A bulk exciton with Rashba coupling in both bands

In effective atomic units, H = ½p² + 0.25(σ_xp_y − σ_yp_x) + 0.2(τ_xp_y − τ_yp_x) − 1/r describes the relative motion at zero total momentum, with Pauli matrices σ and τ for the two carriers and no exchange. Enclose E, the lowest level with J_z = L_z + (σ_z + τ_z)/2 = 0, odd parity under x → −x combined with σ_xτ_x and odd parity in z, in the 3D continuum.

Bounds are rounded outwards (lower ones down, upper ones up). Gaps and percentages come from the printed numbers.

The mirror parity makes the two helicities opposite, so the couplings subtract. Without the attraction, H₀ has in this sector the lowest band ½p² − √((0.05p_y)² + (0.05p_x)²). Its minimum is at |p| = 0.05, where the energy is E₀ = −0.05²/2 = −0.00125. Below, a label (m, spin) stands for its normalized projection on the mirror sector.

Absorbing the coupling into a matrix gauge field costs at most (0.2025 + 0.2025)/2, so the diamagnetic inequality in z > 0 gives E ≥ −0.125 − 0.2025 = −0.3275. Giving 0.45p² to the attraction puts its lowest level in this sector, n = 2, at −0.125/0.9. Then the band of H₀ − 0.45p² starts at −0.05²/0.2 = −0.0125. Together, E ≥ −0.1514. From above, the trial function r e^(−λr) with nℓ, m, spin = 2p, 0, ↑↓ has ⟨H⟩ = 0.5λ² − 0.5λ, and λ = 0.5 gives E ≤ −0.125.

To prove E ≥ ε, show that H − ε has no negative eigenvalue. For a share t of the kinetic energy, write H − ε = [t(p² + λ²)/2 − 1/r] + W. The bracket is diagonal in the Sturmians, which are Coulomb functions with the common exponent λ and ⟨1/r⟩ = 1. Its entries are tλn − 1, with n = radial nodes + ℓ + 1, so only the first few are negative. If W ≥ 0, then W ≥ WP(PWP)⁻¹PW for any projector P (Aronszajn), and with P on a few Sturmians that leaves a finite matrix. For one function φ, with w = ⟨s, Wφ⟩ on each Sturmian s, the determinant changes sign, so that one negative eigenvalue is lifted, if ⟨φ, Wφ⟩ + Σw²/(tλn − 1) < 0. Sturmians left out of a table have w = 0.

Take t = 0.91, λ = 0.5 and ε = −0.1281. Then the band of H₀ − 0.455p² starts at −0.05²/0.18 = −1/72. That is at least ε + tλ²/2 = −0.01435, so W ≥ 0. For the single Sturmian φ with nℓ, m, spin = 2p, 0, ↑↓,
  Wφ = [0.09/r + 0.0031 + 0.25(σ_xp_y − σ_yp_x) + 0.2(τ_xp_y − τ_yp_x)]φ.
The table has each operator's element between s and φ at λ = 1. By scaling, w is their sum with the weights 0.0031/0.5 = 0.0062, 0.25 and 0.2, plus 0.09 for s = φ.
s (nℓ, m, spin) | overlap | σ_xp_y − σ_yp_x | τ_xp_y − τ_yp_x | w | tλn − 1 | w²/(tλn − 1)
2p, 0, ↑↓ | 2 | 0 | 0 | 0.1024 | −0.09 | −0.1165
3p, 0, ↑↓ | −1 | 0 | 0 | −0.006200 | 0.365 | 1.1e-4
3d, 1, ↓↓ | 0 | −√2 | √2 | −0.07071 | 0.365 | 0.01370
The last column and ⟨φ, Wφ⟩ = 0.1024 add up to −2.9e-4 < 0. That lifts the bracket's only negative entry, so E ≥ −0.1281.

Now P takes all Sturmians with n ≤ N. The upper bound is Rayleigh–Ritz's in the same shells, with its own λ, and both are checked in interval arithmetic.
N | functions | λ | t | lower | upper | gap/binding | seconds, given λ
2 | 1 | 0.5 | 0.91 | −0.12804 | −0.1250 | 0.024 | 0.007
3 | 3 | 0.5 | 0.909 | −0.1274681 | −0.127440 | 2.2e-4 | 0.009
4 | 6 | 0.5 | 0.909 | −0.127464181 | −0.12746392 | 2.1e-6 | 0.009
6 | 15 | 0.5 | 0.9 | −0.1274641556122 | −0.1274641556033 | 7.1e-11 | 0.008
The binding energy obeys 0.1262141556033 ≤ E₀ − E ≤ 0.1262141556122, and relative gaps use its lower end. The earlier lower bounds fall short of the best upper one by 158% (diamagnetic inequality), 19% (shared kinetic energy) and 0.50% (one-function projection).

Perturbation theory from −1/8 adds −0.0025 (ℓ = 2) at second order. Its total, −0.1275000, is below the best lower bound by 0.028% of the binding energy.

The best Ritz function's moments (uncertified), with the first trial's in brackets, are ⟨1/r⟩ ≈ 0.250 (0.250), ⟨r⟩ ≈ 5.00 (5.00), ⟨σ_xp_y − σ_yp_x⟩ ≈ −0.0972 (0), ⟨τ_xp_y − τ_yp_x⟩ ≈ 0.0972 (0) and ⟨σ·τ⟩ ≈ −2.89 (−3.00). The weights of ℓ = 1 and 2 are 0.9718 and 0.0280, with the rest at higher ℓ.

Other levels, bounded the same way:
sector | level | lower | upper | level − E ≥ | ≤
J_z = 0, even mirror parity, even in z | 1 | −0.67702 | −0.67701 | −0.54956 | −0.54954
J_z = 0, odd mirror parity, even in z | 1 | −0.50250 | −0.50249 | −0.37504 | −0.37502
J_z = 1, even in z | 1 | −0.60965 | −0.60963 | −0.48219 | −0.48216

The sector's lowest level of H + g(σ_xp_y − σ_yp_x) is concave in g, and its slope is the mean ⟨σ_xp_y − σ_yp_x⟩. So the chords between lower bounds at ±g and E ≤ −0.1274641556033 enclose that mean.
g | lower at g | lower at −g | mean ≥ | ≤
0.07 | −0.1384091173000 | −0.1253990471042 | −0.16 | −0.02
0.007 | −0.1281892406766 | −0.1268291664979 | −0.104 | −0.090
0.0008 | −0.1275424996862 | −0.1273869884711 | −0.0980 | −0.0964